Three electrons in a tilted box with a barrier, in one dimension

Three electrons (ħ = m = 1) move in the continuum between hard walls at x = ±2, in the potential v(x) = 0.5χ[−1, 0] + 0.1x + 2χ[0, 1], where χ is 1 on its interval and 0 elsewhere. They have the softened Coulomb repulsion w(r) = 1/√(r² + 1). E is the lowest doublet, and E′ the lowest quartet.

Bounds, including those on w, one-electron levels and Onsager's cost, are rounded outwards (lower ones down, upper ones up). Tabulated gaps and the percentage recovered come from the printed numbers.

The lowest one-electron levels are:
orbital | free wavenumber | energy to first order in v | certified at least
1 | (1/4)π | 0.308 + 1.023 | 0.979
2 | (1/2)π | 1.234 + 0.625 | 1.993
3 | (3/4)π | 2.776 + 0.492 | 3.262
4 | π | 4.935 + 0.625 | 5.677
Dropping w gives E ≥ 2 × 0.979 + 1.993 = 3.951, and w ≥ w(4) ≥ 0.242 for each of three pairs raises that to 4.677.

Onsager: w is positive definite, so the three electrons with countercharges 0.9, 1 and 1 at −1.25, −0.5 and 1 have energy ≥ 0, self-terms included. In place of their repulsion, v gains 0.9w(|x + 1.25|) + w(|x + 0.5|) + w(|x − 1|), at a cost of ½(3 + 0.9² + 1² + 1²)w(0) + 0.9w(0.75) + w(1.5) + 0.9w(2.25) ≤ 4.546. The new levels give E ≥ 2 × 3.140 + 3.875 − 4.546 = 5.609, recovering 88% of w's effect (about 1.88).

A preliminary trial state gives E ≤ 5.84. Bazley's inequality w ≥ P[P(w + c)⁻¹P]⁻¹P − c holds for any projection P and shift c > 0. If P keeps the orbital products with energy under the cutoff 5.84 + 3c, all others stay at or above 5.84, and a finite matrix gives the bound. Projected singly, the pairs in the orbitals (1,1,2), even or odd under exchange, would trade means for harmonic means:
pair | number | ⟨w⟩ | 1/⟨1/(w + 0.1)⟩ − 0.1
(1,1) even | 1 | 0.836 | 0.802
(1,2) odd | 1.5 | 0.570 − 0.056 ≈ 0.514 | 0.484
(1,2) even | 0.5 | 0.570 + 0.056 ≈ 0.626 | 0.563
First order is about 3.951 + 0.836 + 1.5 × 0.514 + 0.5 × 0.626 ≈ 5.871. The cutoff 6.14 keeps three doublets and gives 5.795. The best trial state's main configurations in the first eight orbitals have these uncertified weights.
orbitals | energy | in that matrix's lowest state | in the best trial state
(1,1,2) | 2 × 0.979 + 1.993 = 3.951 | 0.9854 | 0.9820
(1,1,3) | 2 × 0.979 + 3.262 = 5.220 | 0.0138 | 0.0125
(1,2,3) | 0.979 + 1.993 + 3.262 = 6.234 | left out | 0.0037
(1,1,4) | 2 × 0.979 + 5.677 = 7.635 | left out | 0.0008
(1,2,2) | 0.979 + 2 × 1.993 = 4.965 | 0.0008 | 0.0004
(2,3,3) | 1.993 + 2 × 3.262 = 8.517 | left out | 0.0002
all others | – | under 0.0005 | 0.0004

Rayleigh–Ritz gives upper bounds, and gaps are relative to w's effect, 1.88.
c | cutoff | states | lower | upper | gap | time
0.1 | 6.14 | 3 | 5.795 | 5.851 | 3.0% | 40 ms
1 | 8.84 | 11 | 5.8332 | 5.8367 | 0.19% | 40 ms
3 | 14.84 | 31 | 5.83568 | 5.83596 | 0.015% | 40 ms
7 | 26.84 | 94 | 5.835815 | 5.835901 | 0.0046% | 50 ms
15 | 50.84 | 288 | 5.835818 | 5.835899 | 0.0043% | 0.10 s
30 | 95.84 | 807 | 5.835818 | 5.835899 | 0.0043% | 0.48 s
So 5.835818 ≤ E ≤ 5.835899. Even without w, the enclosures of the orbital energies would leave a gap of 8.0×10⁻⁵. The trial state has ⟨Σw⟩ ≈ 1.85 and largest natural occupations 1.999, 1.000, 0.001, under 0.001.

The same method encloses the other state.
state | bound without w | main orbitals and weight | lower | upper | minus E
lowest quartet | 6.234 | (1,2,3), over 99% | 7.946926 | 7.947020 | [2.111027, 2.111202]

Other repulsions give:
w | E | E′ − E
0.1/√(r² + 1) | [4.14385, 4.14394] | [2.26381, 2.26401]
0.25/√(r² + 1) | [4.42962, 4.42971] | [2.23564, 2.23583]
0.5/√(r² + 1) | [4.90228, 4.90237] | [2.19134, 2.19153]
1.5/√(r² + 1) | [6.75620, 6.75629] | [2.03937, 2.03956]